The best shape of cluster for the Hubbard model on the honeycomb lattice at n = 1

Spin-½ electrons move on an infinite two-dimensional lattice with sites A and B in each cell. Each cell's bonds, with the far end's cell offset in brackets, are A–B, B–A(1,0), B–A(0,1). Each site has three bonds.

  H = −Σ_bonds t T_ij + Σ_sites (U/2) q_i²,

with T_ij = Σ_σ (c†_iσ c_jσ + h.c.) and q_i = n_i − 1. Here t = 1 and U = 16. There is n = 1 electron per site, and e is the ground-state energy per site.

Which of these clusters of seven sites gives the highest lower bound on e? Sites are named by position, so B10 is site B of cell (1,0).
  (a) A00 B00 A01 B01 A10 A11 B11
  (b) A00 B00 A01 B01 B10 A11 A20
  (c) A01 B01 B10 A11 B11 A12 A20
  (d) A00 B00 A01 B01 A02 A10 A11
  (e) A01 B01 A02 B02 B10 A11 A12
  (f) A01 B01 A02 B02 B10 A11 B11
  (g) A00 B00 A01 B01 A10 B10 A11

Bounds are rounded outwards (lower ones down, upper ones up). Gaps come from the printed numbers.

Averaging a ground state over the lattice's symmetries keeps its energy and gives equivalent terms equal means. All sites are equivalent. So if a cluster operator h has the same total coefficient, for each type of term, as one cell of H, then 2e = ⟨h⟩, which is at least the lowest level λ of h over all sectors of particle number and Sᶻ. Particle–hole symmetry makes a chemical potential unnecessary. A cluster's means refer to the lowest state of h, or to a mixture if there are several. A cell has three bonds, so with the sites numbered as listed, equal weights are:
cluster | bonds | shape | weight of a bond | of a site
(a) | 12 23 25 34 46 67 | tree | 1/2 | 2/7
(b) | 12 23 34 46 56 57 | path | 1/2 | 2/7
(c) | 12 24 34 37 45 56 | tree | 1/2 | 2/7
(d) | 12 23 26 34 45 47 | tree | 1/2 | 2/7
(e) | 12 23 26 34 47 56 | tree | 1/2 | 2/7
(f) | 12 23 26 34 56 67 | tree | 1/2 | 2/7
(g) | 12 23 25 34 47 56 67 | 6-ring, one dangling site | 3/7 | 2/7

Upper bounds come from trial states. Uncorrelated sites, filled at random so as to minimize just the on-site terms, have energy 0. A Hartree–Fock state (local spins up to 0.49, hardly any net spin) gives e ≤ −0.1860. Separate strips holding 11/12 of the bonds, in matrix-product states of bond dimension 120, give e ≤ −0.2082. A gap is the distance from a lower bound to −0.2082, relative to the energy 0.2082 gained over the uncorrelated sites.

N lists the particle numbers in one optimal mixture, with uncertified probabilities.
cluster | equal weights | optimized weights | gap | N | seconds
(a) | −0.4427 | −0.2931 | 41% | 6 (0.014), 7 (0.972), 8 (0.013), others (0.001) | 2
(b) | −0.4538 | −0.3852 | 85% | 6 (0.02), 7 (0.96), 8 (0.02) | 0.6
(c) | −0.4529 | −0.2809 | 35% | 7 | 0.8
(d) | −0.4132 | −0.2807 | 35% | 7 | 0.8
(e) | −0.4485 | −0.2865 | 38% | 7 (0.998), others (0.002) | 2
(f) | −0.4411 | −0.2673 | 28% | 6 (0.007), 7 (0.985), 8 (0.008) | 1
(g) | −0.3735 | −0.2862 | 37% | 7 | 1

Cluster (f) is best after optimization, while with equal weights (g) is best. More bonds do not settle it: (g) has 7, against 6 in (f). Reweighting helps (f) most, by 0.1738.

The weights of (b) round to
  h = −0.4(T_12 + T_57)/2 − 1.07(T_23 + T_56)/2 − 1.53(T_34 + T_46)/2 − 0.03(q_1² + q_7²)/2 + 4.23(q_2² + q_5²)/2 + 7.3(q_3² + q_6²)/2 + 4.5 q_4².
With 0, 1, 2, … electrons the lowest levels are about 16.00, 10.73, 6.67, 3.41, 1.25, −0.745, −0.770, −0.770, −0.770, −0.745, 1.25, 3.41, 6.67, 10.73, 16.00. The proved minimum gives e ≥ −0.7704/2 = −0.3852.

The weights of (d) round to
  h = −1.76(T_12 + T_26 + T_45 + T_47)/4 − 1.24(T_23 + T_34)/2 + 0.78(q_1² + q_5² + q_6² + q_7²)/4 + 13.44(q_2² + q_4²)/2 + 1.78 q_3².
The levels are about 16.00, 9.07, 2.29, 0.38, 0.03, −0.22, −0.39, −0.561, −0.39, −0.22, 0.03, 0.38, 2.29, 9.07, 16.00. The proved minimum gives e ≥ −0.5613/2 ≥ −0.2807.

For (f), h is the sum over rows of the coefficient times the average of the operators.
operators | equal share | mean at equal shares (uncertified) | optimized coefficient, rounded
T_ij, total −3:
  T_12 | 1/6 | 0.71 | −0.55
  T_23 | 1/6 | 0.39 | −0.61
  T_26 | 1/6 | 0.37 | −1
  T_34 | 1/6 | 0.75 | −0.07
  T_56, T_67 | 1/3 | 0.58 | −0.77
q_i², total 16:
  q_1² | 1/7 | 0.04 | 0.13
  q_2² | 1/7 | 0.07 | 8.56
  q_3² | 1/7 | 0.06 | 0.88
  q_4² | 1/7 | 0.04 | 0
  q_5², q_7² | 2/7 | 0.03 | 0.33
  q_6² | 1/7 | 0.08 | 6.1
The levels are about 16.00, 7.01, 0.94, 0.03, −0.23, −0.38, −0.530, −0.535, −0.530, −0.38, −0.23, 0.03, 0.94, 7.01, 16.00. The proved minimum gives e ≥ −0.5346/2 = −0.2673. Equal weights let ⟨T_34⟩ exceed ⟨T_26⟩ by 0.38, and the optimum brings both to about 0.37.

The gap 0.0591 of (f) splits among the terms of H by the difference of their uncertified means:
term | coefficient per site | mean in the bound | in the best trial state | part of the gap
T_ij | −1.5 | 0.3657 | 0.2720 | 0.141
q_i² | 8 | 0.0352 | 0.0250 | −0.082

Two shapes can share H, each adding its own λ. Pairing (f) with (a), (b), (c), (d), (e) or (g) gains nothing at this precision.

Result: −0.2673 ≤ e ≤ −0.2082, a gap of 28%. The lower bound comes from cluster (f), as worked above. The best mean-field energy found, −0.1860, is too high by 0.0222 to 0.0813.

With U tripled, the optimized bounds become (a) −0.0892, (b) −0.1320, (c) −0.0877, (d) −0.0870, (e) −0.0883, (f) −0.0853 and (g) −0.0883, so the lead is unchanged.